C₂¹¹⁺ at a bond length of 0.1, lowest σu state: a lower bound from the local energy, built term by term

An electron moves around two fixed nuclei on the z axis: A, of charge 6, at z = −0.05, and B, of charge 6, at z = 0.05. Its distances are a from A and b from B. E is the lowest level with angular momentum 0 about the z axis that is odd in z. In atomic units, without the constant Coulomb energy between A and B,
  H = −∇²/2 + V, with V = −6/a − 6/b.
A large variational calculation gives E ≈ −18.8752 (computed), and the continuum for this symmetry starts at 0. The task is to prove a lower bound without a basis set.

Use the prolate spheroidal coordinates λ = 10(a + b) and μ = 10(a − b), and let p = λ² − μ², so that λ ≥ 1, −1 ≤ μ ≤ 1 and V = −240λ/p. The lowest state is unique and has no nodes beyond those that its symmetry forces, so it is χ times a function of λ and μ that is even in μ, where χ = z. As ∇²χ = 0, ∇²(χf) = χΔf, where Δf = ∇²f + 2∇χ·∇f/χ. Then
  |∇λ|² = 400(λ² − 1)/p, |∇μ|² = 400(1 − μ²)/p, ∇λ·∇μ = 0, Δλ = 1600λ/p − 800/(λp), Δμ = 800/(μp) − 1600μ/p.

The local energy of φ = χ exp(−S) is
  W = Hφ/φ = V + ΔS/2 − |∇S|²/2.
For any state ψ of this form, integration by parts gives ⟨ψ|H − W|ψ⟩ = ∫|∇ψ − ψ∇φ/φ|²/2 ≥ 0, so E ≥ inf W (Barta's inequality). Here S must be finite inside the region. It may have cusps, but no kink across a surface, which would add a delta function to W. W is concave in the coefficients of S, so optimizing them is a convex problem with one constraint for each configuration, and only a few constraints are active. Adding a multiple of f to S changes W at the rate Δf/2 − ∇S·∇f. It can raise the best bound by at most its coefficient times the sum of these rates, weighted by the active constraints' Lagrange multipliers. Limits are for ε → 0⁺. Where W diverges, the constraint is that its leading coefficient is not negative, and the rates are those of that coefficient. The rates use the printed coefficients. Multipliers and optimized values are only computed. The multipliers add up to 1, apart from those where W diverges, and negligible ones are left out. “Proved” means that W ≥ the bound, with its denominators cleared, was verified rigorously for all configurations by Bernstein subdivision. Proved bounds are rounded down, and the gaps and their percentages come from the bounds and E as printed.

Start with S = αλ, for which
  W = −400α/(λp) − 200α²(λ² − 1)/p + 80(10α − 3)λ/p.
With α = 0.6, E ≥ −72 is proved, which leaves a gap of 53 to the computed E.
At the optimum, the active constraints are:
  (1) λ = 1/ε + 1, μ = 0 (far away, in the midplane): W → −200α², multiplier 1
  (2) λ = 1 + ε, μ = 1 (at B): εW → 200α − 120, multiplier 1.2

Each new term comes from a scan of simple ones, with constants sized from the variational wave function. Every candidate in turn is added, with all the coefficients roughly optimized, and one is picked by how much of the gap it closes, with a penalty for a long Δf. The other candidates shown are sampled afterwards, favouring those that gain, but leaving out any that beat it or nearly tie. Pairs of the candidates shown are tried too, though some may be skipped. A pair is kept only if it looks clearly better than those tried that include the term picked and have no tiny coefficient. The search also tries dropping a term that it added earlier, or changing any constant in it. These tries are reported only when they are adopted.

Round 1. About 25 candidates are tried for a term βf, including these:
  f = μ²/(2 + μ²), Δf = (800(3 − 5μ²)/(2 + μ²) + 800(9μ⁴ − 7μ²)/(2 + μ²)² + 3200(μ⁴ − μ⁶)/(2 + μ²)³)/p.
  f = μ²/(3 + λ), Δf = (800(3 − 5μ²)/(3 + λ) + 800μ²/(λ(3 + λ)²) − 1600λμ²/(3 + λ)² + 800μ²(λ² − 1)/(3 + λ)³)/p.
  f = μ⁶, Δf = 2400(7μ⁴ − 9μ⁶)/p.
  f = ln(10 + λ + μ) + ln(10 + λ − μ), Δf = (−800/(λ(10 + λ + μ)) + 800/(μ(10 + λ + μ)) + 1600(λ − μ)/(10 + λ + μ) + 400(μ² − λ²)/(10 + λ + μ)² − 800/(λ(10 + λ − μ)) − 800/(μ(10 + λ − μ)) + 1600(λ + μ)/(10 + λ − μ) + 400(μ² − λ²)/(10 + λ − μ)²)/p.
  f = ln(2 + μ²), Δf = (800(3 − 5μ²)/(2 + μ²) + 1600(μ⁴ − μ²)/(2 + μ²)²)/p.
  f = μ⁴, Δf = 1600(5μ² − 7μ⁴)/p.
  f = ln(λ² + μ²), Δf = 800(2 + 3λ² + 3μ²)/(λ² + μ²)².
With all the coefficients optimized again:
  f | rates at (1), (2) | weighted sum | best β | bound
  μ²/(2 + μ²) | 0, −89 | −110 | −0.082 | −64
  μ²/(3 + λ) | 0, −110 | −130 | −0.11 | −58
  μ⁶ | 0, −1200 | −1400 | −0.010 | −64
  ln(10 + λ + μ) + ln(10 + λ − μ) | 0, 40 | 48 | 4.0 | −25
  ln(2 + μ²) | 0, −130 | −160 | −0.071 | −61
  μ⁴ | 0, −800 | −960 | −0.015 | −62
  ln(λ² + μ²) | 0, 0 | 0 | no gain (meaning under about 1% of what is left to gain)
Keep ln(10 + λ + μ) + ln(10 + λ − μ), so that S = αλ + β(ln(10 + λ + μ) + ln(10 + λ − μ)).
With β = 4 and α = −0.09, E ≥ −25.6 is proved, which leaves a gap of 6.7.
At the optimum, the active constraints are:
  (1) λ = 6.7, μ = 1 (on the axis, 0.29 from B): multiplier 0.91
  (2) λ = 1, μ = 0 (between A and B, in the midplane): W = 400α + 7600β/121 − 240, multiplier 0.09
Constraint (1) lies on μ = 1, where
  W = −400β/(λ(11 + λ)(λ² − 1)) − 400β/((11 + λ)(λ² − 1)) + 800βλ/((11 + λ)(λ² − 1)) − 200β/(11 + λ)² − 400β/(λ(9 + λ)(λ² − 1)) + 400β/((9 + λ)(λ² − 1)) + 800βλ/((9 + λ)(λ² − 1)) − 200β/(9 + λ)² − 400α/(λ(λ² − 1)) + 80(10α − 3)λ/(λ² − 1) − 200(α + β/(11 + λ) + β/(9 + λ))².

Round 2. About 25 candidates are tried for a term γf, including these:
  f = μ²/(2 + μ²).
  f = μ⁴.
  f = ln(2 + μ²).
  f = ln(2 − μ²), Δf = (800(5μ² − 3)/(2 − μ²) + 1600(μ⁴ − μ²)/(2 − μ²)²)/p.
  f = μ⁴/λ², Δf = 800(10μ²/λ² − μ⁴/λ⁴ − 15μ⁴/λ²)/p.
  f = ln(30 + λ²), Δf = (800(5λ² − 3)/(30 + λ²) + 1600(λ² − λ⁴)/(30 + λ²)²)/p.
With all the coefficients optimized again:
  f | rates at (1), (2) | weighted sum | best γ | bound
  μ²/(2 + μ²) | −4.1, 600 | 50 | 0.047 | −24.3
  μ⁴ | −36, 0 | −33 | no gain
  ln(2 + μ²) | −6.1, 600 | 48 | 0.038 | −24.2
  ln(2 − μ²) | 18, −600 | −38 | −0.024 | −24.7
  μ⁴/λ² | 0.020, 0 | 0.018 | no gain
  ln(30 + λ²) | −7.4, 26 | −4.4 | −1.0 | −21.0
Keep ln(30 + λ²), so that S = αλ + β(ln(10 + λ + μ) + ln(10 + λ − μ)) + γ ln(30 + λ²).
With γ = −1, β = 2.06 and α = 0.289, E ≥ −21.1 is proved, which leaves a gap of 2.2.
At the optimum, the active constraints are:
  (1) λ = 5.4, μ = 1 (on the axis, 0.22 from B): multiplier 0.82
  (2) λ = 24, μ = 1 (on the axis, 1.2 from B): multiplier 0.15
  (3) λ = 1, μ = 0 (between A and B, in the midplane): W = 400α + 7600β/121 + 800γ/31 − 240, multiplier 0.03

Round 3. About 20 candidates are tried for a term δf, including these:
  f = ln(λ² + μ²).
  f = ln(0.5 + μ²), Δf = (800(3 − 5μ²)/(0.5 + μ²) + 1600(μ⁴ − μ²)/(0.5 + μ²)²)/p.
  f = ln(1.1 − μ²), Δf = (800(5μ² − 3)/(1.1 − μ²) + 1600(μ⁴ − μ²)/(1.1 − μ²)²)/p.
  f = μ⁴/λ².
  f = ln(100 + λ²), Δf = (800(5λ² − 3)/(100 + λ²) + 1600(λ² − λ⁴)/(100 + λ²)²)/p.
  f = μ⁴.
With all the coefficients optimized again:
  f | rates at (1), (2), (3) | weighted sum | best δ | bound
  ln(λ² + μ²) | −13, −8.9, 2000 | 48 | 0.0077 | −20.76
  ln(0.5 + μ²) | −19, −0.93, 2400 | 56 | 0.0035 | −20.86
  ln(1.1 − μ²) | 280, 14, −1100 | 200 | no gain
  μ⁴/λ² | −0.55, 0.013, 0 | −0.45 | no gain
  ln(100 + λ²) | 1.8, −7.5, 7.9 | 0.59 | 0.70 | −20.69
  μ⁴ | −57, −2.8, 0 | −47 | −0.0012 | −20.93
Keep ln(100 + λ²), so that S = αλ + β(ln(10 + λ + μ) + ln(10 + λ − μ)) + γ ln(30 + λ²) + δ ln(100 + λ²).
With δ = 0.7, γ = −1.3, β = 2.6 and α = 0.21, E ≥ −20.72 is proved, which leaves a gap of 1.8.
At the optimum, the active constraints are:
  (1) λ = 4.9, μ = 0 (in the midplane): multiplier 0.66
  (2) λ = 14, μ = 1 (on the axis, 0.65 from B): multiplier 0.31
  (3) λ = 1, μ = 0 (between A and B, in the midplane): W = 400α + 7600β/121 + 800γ/31 + 800δ/101 − 240, multiplier 0.03

Round 4. Try other constants in the term ln(30 + λ²), written as ln(k + λ²):
  k = 5: −19.85
  k = 10: −19.68
Keep k = 10, so that S = αλ + β(ln(10 + λ + μ) + ln(10 + λ − μ)) + γ ln(10 + λ²) + δ ln(100 + λ²).
With δ = −0.8, γ = −0.82, β = 2.81 and α = 0.275, E ≥ −19.71 is proved, which leaves a gap of 0.83.
At the optimum, the active constraints are:
  (1) λ = 4.4, μ = 0 (in the midplane): multiplier 0.51
  (2) λ = 10, μ = 1 (on the axis, 0.45 from B): multiplier 0.33
  (3) λ = 16, μ = 1 (on the axis, 0.75 from B): multiplier 0.14
  (4) λ = 1, μ = 0 (between A and B, in the midplane): W = 400α + 7600β/121 + 800γ/11 + 800δ/101 − 240, multiplier 0.02

Round 5. About 19 candidates are tried for a term ηf, including these:
  f = ln(1.5 − μ²), Δf = (800(5μ² − 3)/(1.5 − μ²) + 1600(μ⁴ − μ²)/(1.5 − μ²)²)/p.
  f = μ²/(3 + λ).
  f = μ²/(2 + μ²).
  f = ln(2 − μ²).
  f = μ²/(20 + λ), Δf = (800(3 − 5μ²)/(20 + λ) + 800μ²/(λ(20 + λ)²) − 1600λμ²/(20 + λ)² + 800μ²(λ² − 1)/(20 + λ)³)/p.
With all the coefficients optimized again:
  f | rates at (1), (2), (3), (4) | weighted sum | best η | bound
  ln(1.5 − μ²) | −41, 16, 6.3, −800 | −31 | −0.0031 | −19.60
  μ²/(3 + λ) | 8.4, −0.14, 0.11, 300 | 10 | 0.032 | −19.44
  μ²/(2 + μ²) | 31, −1.8, −0.70, 600 | 27 | 0.019 | −19.46
  ln(2 − μ²) | −31, 8.1, 3.1, −600 | −25 | −0.0058 | −19.57
  μ²/(20 + λ) | 2.5, −0.20, −0.018, 57 | 2.3 | 0.11 | −19.49
Keep μ²/(3 + λ), so that S = αλ + β(ln(10 + λ + μ) + ln(10 + λ − μ)) + γ ln(10 + λ²) + δ ln(100 + λ²) + ημ²/(3 + λ).
With η = 0.03, δ = −0.64, γ = −0.8, β = 2.73 and α = 0.2585, E ≥ −19.45 is proved, which leaves a gap of 0.57.

So far, S = 0.2585λ + 2.73(ln(10 + λ + μ) + ln(10 + λ − μ)) − 0.8 ln(10 + λ²) − 0.64 ln(100 + λ²) + 0.03μ²/(3 + λ)
gives E ≥ −19.45. The gap is 1.1% of the first one, and 3.0% of the binding energy. Optimized, all the terms give −19.44, and leaving out one that was added earlier would give:
  without ln(10 + λ + μ) + ln(10 + λ − μ): −31.6
  without ln(10 + λ²): −23.1
  without ln(100 + λ²): −19.56

The search went further. Those steps are left out, as each gained little or was not proved, but they did lead to a better bound. The best one proved is E ≥ −19.37, which leaves a gap of 0.49, and comes from
  S = 0.2595λ + 2.6(ln(10 + λ + μ) + ln(10 + λ − μ)) − 0.76 ln(10 + λ²) − 0.6 ln(100 + λ²) + 0.085μ²/(3 + λ) − 0.2μ²/(20 + λ).